An electron and two charges in a hard spheroid

Let r₁ and r₂ be the distances from z = −2 and z = 2 on the axis. An electron is kept to r₁ + r₂ < 8, with ψ = 0 on the boundary and H = −½∇² + 1/r₁ − 1/r₂, in effective atomic units. Enclose E, the lowest level with L_z = 1, in the 3D continuum.

Bounds are rounded outwards (lower ones down, upper ones up), as are the least and greatest ratios before they are added. Gaps come from the printed numbers.

Removing the wall and the repulsion gives E ≥ −1/8.

With ξ, η = (r₁ ± r₂)/4 and ψ = (x + iy) f(ξ)g(η), 2r₁r₂(H − ε)ψ/ψ = α(ξ) + β(η), where
  αf = (1 − ξ²)f″ − 4ξf′ − 8εξ²f,
  βg = (η² − 1)g″ + 4ηg′ + (8εη² − 8η)g.
For positive f and g that vanish at the wall, min α + min β ≥ 0 proves E ≥ ε, and max α + max β ≤ 0 proves E ≤ ε, since (H − ε)ψ/ψ then has one sign (Barta). Put ξ = 1 + t in f and η = 1 − 2t in g, with derivatives in t from now on. When a quotient's numerator and denominator are expanded in t^j(1 − t)^(n − j), it is a weighted mean of the ratios of their coefficients.

At ε = 0.6:
  αf = −(2t + t²)f″ − (4 + 4t)f′ − (4.8 + 9.6t + 4.8t²)f, and a finite α needs f″(1) = −(8/3)f′(1),
  f = (1 − t)(7 − 4t) = 7 − 11t + 4t²,
  α = (10.4 − 8t + 4.8t² + 19.2t³)/(7 − 4t),
  with ratios 10.4/7 ≈ 1.486, 23.2/17 ≈ 1.365, 20/13 ≈ 1.538, 26.4/3 ≈ 8.800.
  βg = −(t − t²)g″ − (2 − 4t)g′ − (3.2 + 3.2t − 19.2t²)g,
  g = 23 − 28t − 13t² + 29t³ − 10t⁴,
  β = (−17.6 − 18t + 94.8t² + 133.2t³ − 590.4t⁴ + 588.8t⁵ − 192t⁶)/(23 − 28t − 13t² + 29t³ − 10t⁴),
  with ratios −17.6/23 ≈ −0.765, −123.6/110 ≈ −1.124, −259.2/192 ≈ −1.350, −19.6/157 ≈ −0.125, −66/64 ≈ −1.031, −8.8/13 ≈ −0.677, −1.2/1 ≈ −1.200.
Since 1.36 − 1.35 > 0, E ≥ 0.6.

At ε = 0.8:
  αf = −(2t + t²)f″ − (4 + 4t)f′ − (6.4 + 12.8t + 6.4t²)f,
  f = (1 − t)(7 − 3t − 2t² + t³) = 7 − 10t + t² + 3t³ − t⁴,
  α = (−4.8 − 2.4t − 7.6t² + 10.4t³ − 6.4t⁵)/(7 − 3t − 2t² + t³),
  with ratios −4.8/7 ≈ −0.686, −26.4/32 ≈ −0.825, −65.2/56 ≈ −1.164, −74.8/47 ≈ −1.591, −35.6/19 ≈ −1.874, −10.8/3 ≈ −3.600.
  βg = −(t − t²)g″ − (2 − 4t)g′ − (1.6 + 9.6t − 25.6t²)g,
  g = 20 − 15t − 32t² + 40t³ − 12t⁴,
  β = (−2 − 36t − 92.8t² + 819.2t³ − 1520t⁴ + 1139.2t⁵ − 307.2t⁶)/(20 − 15t − 32t² + 40t³ − 12t⁴),
  with ratios −2/20 ≈ −0.100, −48/105 ≈ −0.457, −302.8/193 ≈ −1.569, 48/162 ≈ 0.296, −9.2/66 ≈ −0.139, −6.4/13 ≈ −0.492, 0.4/1 ≈ 0.400.
Since −0.68 + 0.40 < 0, E ≤ 0.8.

Polynomials fitted to flatten α and β do better, and are checked exactly. Numerical solutions guide the fits and each ε. The ranges are taken at ε ≈ E, and gaps are relative to the rise 0.797 above the free level for charge 1.
degree | range of α | range of β | lower | upper | relative gap | seconds
2 | 5.9 | 1.8 | 0.6 | 2.1 | 1.9 | 0.2
3 | 1.3 | 1.2 | 0.58 | 0.95 | 0.46 | 0.2
4 | 0.091 | 0.063 | 0.665 | 0.678 | 0.016 | 0.1
6 | 0.0016 | 0.0043 | 0.67137 | 0.67186 | 6.1e-4 | 0.1
8 | 8.1e-6 | 1.1e-4 | 0.6716099 | 0.6716197 | 1.2e-5 | 0.1
11 | 2.5e-8 | 9.3e-8 | 0.6716148248 | 0.6716148343 | 1.2e-8 | 0.1
α and β approach the separation constants 0.7926 and −0.7926 (uncertified).

Scaling the wall and both foci together:
focus's z | lower | upper
1.4 | 1.50141 | 1.50142
1.8 | 0.85843 | 0.85844
2 | 0.67161 | 0.67162
2.8 | 0.28280 | 0.28281